Anisotropic two-mode Rabi model: lowest level of a sector

A doublet (σz = ±1, σ₊ = σ₋† = |↑⟩⟨↓|) couples to untruncated oscillators a and b. In units of a's quantum,
H = a†a + 0.5b†b + 0.1σz + 0.2(abσ₊ + a†b†σ₋) + 0.3(a†b†σ₊ + abσ₋).
Enclose the lowest energy E among the states that H connects to |0,0,↓⟩ (no quanta in a, none in b).

Bounds are rounded outwards (lower ones down, upper ones up). Gaps, misses and percentage errors come from the printed numbers.

abσ₊ annihilates |0,0,↓⟩, and a†b†σ₊ and a†b†σ₋ alternately generate |0,0,↓⟩, |1,1,↑⟩, |2,2,↓⟩, |3,3,↑⟩, |4,4,↓⟩, …. In this chain d(n) = ⟨n|H|n⟩ and β(n) = ⟨n−1|H|n⟩², counting sites from 0.
|2j,2j,↓⟩: d(2j) = 2j + 0.5(2j) − 0.1 = 3j − 0.1, β(2j) = 0.04(2j)².
|2j+1,2j+1,↑⟩: d(2j+1) = (2j+1) + 0.5(2j+1) + 0.1 = 3j + 1.6, β(2j+1) = 0.09(2j+1)².
Thus d = −0.1, 1.6, 2.9, 4.6, 5.9, 7.6, 8.9, 10.6, … and β = 0, 0.09, 0.16, 0.81, 0.64, 2.25, 1.44, 4.41, ….

For any weight q > 0, a link can lower the energy by at most qψ(n)² + (β/q)ψ(n−1)², by a completed square. So H ≥ diag R, with R(n) = d(n) − q(n) − β(n+1)/q(n+1) and q(0) = 0. The weights q(2j) = 1.25(2j) and q(2j+1) = 1.25(2j+1) give
R(2j) = 3j − 0.1 − 1.25(2j) − 0.072(2j+1) = 0.356j − 0.172,
R(2j+1) = 3j + 1.6 − 1.25(2j+1) − 0.032(2j+2) = 0.436j + 0.286.
So R = −0.172, 0.286, 0.184, 0.722, 0.54, … and E ≥ R(0) = −0.172.

Now keep sites 0 to 3 exact. Beyond site 3, R(n) ≥ R(4) = 0.54 ≥ x = −0.1532, so there the pivots of H − x, eliminated inwards by p(n) = d(n) − x − β(n+1)/p(n+1), are at least q(n). From q(4) = 5, rounding down:
p(3): 4.7532 − 0.64/5 → 4.6252
p(2): 3.0532 − 0.81/4.6252 → 2.878
p(1): 1.7532 − 0.16/2.878 → 1.6976
p(0): 0.0532 − 0.09/1.6976 → 0.0001
All are positive, so E ≥ −0.1532. The state ψ = (200, −35, 5, −1) has Σψ² = 41251 and Σdψ² = −4000 + 1960 + 72.5 + 4.6 = −1962.9, and the links subtract 2(7000√0.09 + 175√0.16 + 5√0.81) ≥ 4349, so ⟨H⟩ ≤ (−1962.9 − 4349)/41251 ≤ −0.153.

The coupling lowers the level by S = d(0) − E ≈ 0.0530. Each row is a separate certificate, whose pivots keep more digits than the worked ones.
last site kept | lower (pivots) | upper (chain cut there) | gap/S | time
1 | −0.1533 | −0.1513 | 0.038 | 3 ms
2 | −0.15305 | −0.15292 | 0.0025 | 3 ms
3 | −0.1530215 | −0.1530187 | 5.3e-5 | 3 ms
4 | −0.15302115 | −0.15302099 | 3.0e-6 | 3 ms
5 | −0.1530211134 | −0.1530211102 | 6.0e-8 | 3 ms

The bound −0.172 misses by 36% of S, of which 74% is ⟨R⟩ − R(0) and 26% the dropped squares. Uncertified, ⟨a†a⟩ ≈ 0.0315, ⟨b†b⟩ ≈ 0.0315 and ⟨σz⟩ ≈ −0.939.

Second-order perturbation theory about site 0 gives −0.1 − 0.09/1.7 ≈ −0.152941, which is too high by 0.15% of S. Fourth order adds (0.09/1.7²)(0.09/1.7 − 0.16/3) ≈ −0.000012, and the sum, −0.152953, is too high by 0.13% of S. Without the odd links (rotating-wave approximation) the lowest level is the unpaired |0,0,↓⟩, at −0.1, which is too high by 100% of S.

With the couplings scaled by λ, new round weights, and the miss and S taken from each row's upper bound:
λ | bound from the least R | E | its miss/S
0.25 | −0.10450 | [−0.10331, −0.10330] | 36%
0.5 | −0.11800 | [−0.11324, −0.11323] | 36%
1.5 | −0.2620 | [−0.2200, −0.2199] | 35%
2 | −0.3880 | [−0.3170, −0.3169] | 33%